Ground state of 3 logarithmic charges on the interval (0, 1) beside 2 fixed charges

3 classical unit charges move on the interval (0, 1), with the pair energy −ln|x − x′|. Each also has the energy U(x) = −ln|x| − 5 ln|x − 1|, from a charge 1 fixed at 0 and a charge 5 fixed at 1. Find the lowest energy E₀, and how close small clusters come to it from below.

Bounds are rounded outwards (lower ones down, upper ones up). Gaps come from the printed bounds.

With the order fixed, every term is convex, so the energy lies above its tangent plane and a stationary point is that sector's minimum. Following Stieltjes, let y = Π(x − x_i). The force on x_i from the other mobile charges is y″/(2y′), and must equal U′ = −1/x − 5/(x − 1). So (x² − x)y″ + (12x − 2)y′ vanishes at all 3 zeros of y, and is a multiple of y. The leading power fixes the factor as 42.

The operator acts as x ↦ 12x − 2, x² ↦ 26x² − 6x, x³ ↦ 42x³ − 12x². Matching powers from the top, each coefficient is the one before times −3/4, −1/5, −1/21, so y is proportional to the shifted Jacobi polynomial 140x³ − 105x² + 21x − 1, with zeros at 0.07, 0.226, 0.455.

The energy needs only symmetric functions. The discriminant Π(x_i − x_j)² is 2⁻⁸·3³·5⁻³·7⁻²·11, while |y(0)| = 2⁻²·5⁻¹·7⁻¹ and |y(1)| = 2⁻²·7⁻¹·11. So
E₀ = 16 ln 2 − 1.5 ln 3 + 2.5 ln 5 + 7 ln 7 − 5.5 ln 11,
which lies between 13.898978 and 13.898979.

Cluster bounds, for comparison. Averaging over all subsets of m charges, E is 6/(m(m − 1)) times the mean energy of a subset in the weaker field tU, with t = (m − 1)/2. The same equation gives a subset's minimum. The last column is the gap per pair, relative to the unit coupling.
m | t | polynomial | best positions | minimum | factor | lower bound | gap
2 | 1/2 | 28x² − 14x + 1 | 0.086, 0.414 | 4.34328 | 3 | 13.029 | 29%